Bounds from concavity in the two-orbital Kanamori model on the zigzag ladder at n = 2

Spin-½ electrons move on an infinite one-dimensional lattice. Each site i also has a second orbital, labelled i′. The bonds are of two types:
  α (first neighbours): j–(j+1)
  β (second neighbours): j–(j+2)
Each site has four bonds.

  H = Σ_bonds [−t T_ij − t′ T_i′j′] + Σ_sites [U d_i + U₂ d_i′ + U′ n_i n_i′ − J_H(2 S_i·S_i′ + (1/2) n_i n_i′ − P_ii′)],

with T_ij = Σ_σ (c†_iσ c_jσ + h.c.), n_i = n_i↑ + n_i↓, d_i = n_i↑ n_i↓, S_i the spin at i and P_ij = c†_i↑ c†_i↓ c_j↓ c_j↑ + h.c. Here t = 1, t′ = 0.5, U = 6, U₂ = 6, U′ = 3 and J_H = 1.5. There are n = 2 electrons per site, and e is the ground-state energy per site. What do energy bounds at other values of U′ prove about w = ⟨∂H/∂U′⟩ per site, in any ground state at U′ = 3?

Bounds on e and w are rounded outwards (lower ones down, upper ones up). Gaps come from the printed numbers.

Here w = ⟨n_i n_i′⟩, averaged over equivalent terms. The ground state at U′ = 3 is a trial state at any other U′, so e(U′) ≤ e(3) + (U′ − 3)w. A lower bound at a larger U′ therefore limits w from below, and one at a smaller U′ from above.

Lower bounds come from Anderson's argument. In a symmetry-averaged state equivalent terms have equal means, so one cell of H − μ Σ (n_i + n_i′) has the same mean as any cluster operator h with the same total coefficient for each type of term. That mean is at least the lowest level of h over all particle numbers, or the sum of these if several clusters share h. The coefficients are optimized on the sites 0 1 (I) and 0 2 (II), and then on 0 1 2 3, there with T_ij and S_i·S_j allowed on further pairs, in 8 s a point. Upper bounds are from matrix-product states of bond dimension up to 56. The gap between the two is given relative to the energy that the upper bound gains over uncorrelated sites, filled at random so as to minimize just the on-site terms.

At U′ = 3, with sites numbered from 1 as listed, the coefficients on two sites, at μ = 8.441, round to
  h on I = −T_12 − 0.5 T_1′2′ + 0.75(P_11′ + P_22′)/2 − 1.5(S_1·S_1′ + S_2·S_2′)/2 + 3(d_1 + d_2)/2 + 3(d_1′ + d_2′)/2 + 1.125(n_1 n_1′ + n_2 n_2′)/2 − 4.221(n_1 + n_2)/2 − 4.221(n_1′ + n_2′)/2.
  h on II = −T_12 − 0.5 T_1′2′ + 0.75(P_11′ + P_22′)/2 − 1.5(S_1·S_1′ + S_2·S_2′)/2 + 3(d_1 + d_2)/2 + 3(d_1′ + d_2′)/2 + 1.125(n_1 n_1′ + n_2 n_2′)/2 − 4.22(n_1 + n_2)/2 − 4.22(n_1′ + n_2′)/2.
With 0, 1, 2, … electrons the lowest levels are about 0.00, −3.11, −5.63, −7.72, −9.311, −9.311, −8.82, −7.90, −6.38 on I; 0.00, −3.11, −5.63, −7.71, −9.309, −9.309, −8.82, −7.90, −6.38 on II. The proved minima give e ≥ −9.3114 − 9.3093 + 8.441 × 2 ≥ −1.739.

At U′ = 6, the coefficients on two sites, at μ = 10, round to
  h on I = −T_12 − 0.5 T_1′2′ + 0.75(P_11′ + P_22′)/2 − 1.5(S_1·S_1′ + S_2·S_2′)/2 + 3(d_1 + d_2)/2 + 3(d_1′ + d_2′)/2 + 2.63(n_1 n_1′ + n_2 n_2′)/2 − 5(n_1 + n_2)/2 − 5(n_1′ + n_2′)/2.
  h on II = −T_12 − 0.5 T_1′2′ + 0.75(P_11′ + P_22′)/2 − 1.5(S_1·S_1′ + S_2·S_2′)/2 + 3(d_1 + d_2)/2 + 3(d_1′ + d_2′)/2 + 2.62(n_1 n_1′ + n_2 n_2′)/2 − 5(n_1 + n_2)/2 − 5(n_1′ + n_2′)/2.
The levels are about 0.00, −3.50, −6.41, −8.26, −9.483, −9.13, −8.15, −6.11, −3.48 on I; 0.00, −3.50, −6.41, −8.26, −9.491, −9.14, −8.17, −6.14, −3.52 on II. The proved minima give e ≥ −9.4826 − 9.4911 + 10 × 2 ≥ 1.026.

The table's other lower bounds, including all those on 4 sites, come from separate certificates that are not shown. Unless stated otherwise, what follows uses the better lower bound in each row.
U′ | lower bound, 2 sites | lower bound, 4 sites | upper bound | uncorrelated sites | gap
0 | −4.702 | −2.579 | – | – | –
0.75 | −3.950 | −1.829 | – | – | –
1.5 | −3.205 | −1.080 | −0.522 | 0 | 107%
2.25 | −2.468 | −0.334 | – | – | –
3 | −1.739 | 0.410 | 0.977 | 1.500 | 108%
4.5 | −0.317 | 1.883 | – | – | –
6 | 1.026 | 3.267 | 3.959 | 4.500 | 128%
9 | 3.043 | 4.170 | – | – | –
12 | 3.765 | 4.292 | – | – | –

The chords from U′ = 3 are:
  to 0: w ≤ (0.977 + 2.579)/3 ≤ 1.186
  to 0.75: w ≤ (0.977 + 1.829)/2.25 ≤ 1.248
  to 1.5: w ≤ (0.977 + 1.080)/1.5 ≤ 1.372
  to 2.25: w ≤ (0.977 + 0.334)/0.75 ≤ 1.748
  to 4.5: w ≥ (1.883 − 0.977)/1.5 ≥ 0.604
  to 6: w ≥ (3.267 − 0.977)/3 ≥ 0.763
  to 9: w ≥ (4.170 − 0.977)/6 ≥ 0.532
  to 12: w ≥ (4.292 − 0.977)/9 ≥ 0.368
So 0.763 ≤ w ≤ 1.186, from U′ = 6 and 0. The trial state has 0.999 (uncertified). With two sites the range is 0.344 to 1.893. The short chord to 4.5 is not the best, and over so small a step the gap 0.567 amounts to 0.38 in w.

At U′ = 1.5 the best chords go to 6 and 0: w ≥ (3.267 + 0.522)/4.5 ≥ 0.842 and w ≤ (−0.522 + 2.579)/1.5 ≤ 1.372, against 1.000 in the trial state.
At U′ = 6 the best chords go to 9 and 0: w ≥ (4.170 − 3.959)/3 ≥ 0.070 and w ≤ (3.959 + 2.579)/6 ≤ 1.090, against 0.798 in the trial state.
These two ranges overlap, so they do not prove that w changes at all. Concavity also fills in the table: e(3.75) is at least the average of 0.410 and 1.883, so at least 1.146, and at most 0.977 + 0.75 × (1.186) ≤ 1.867.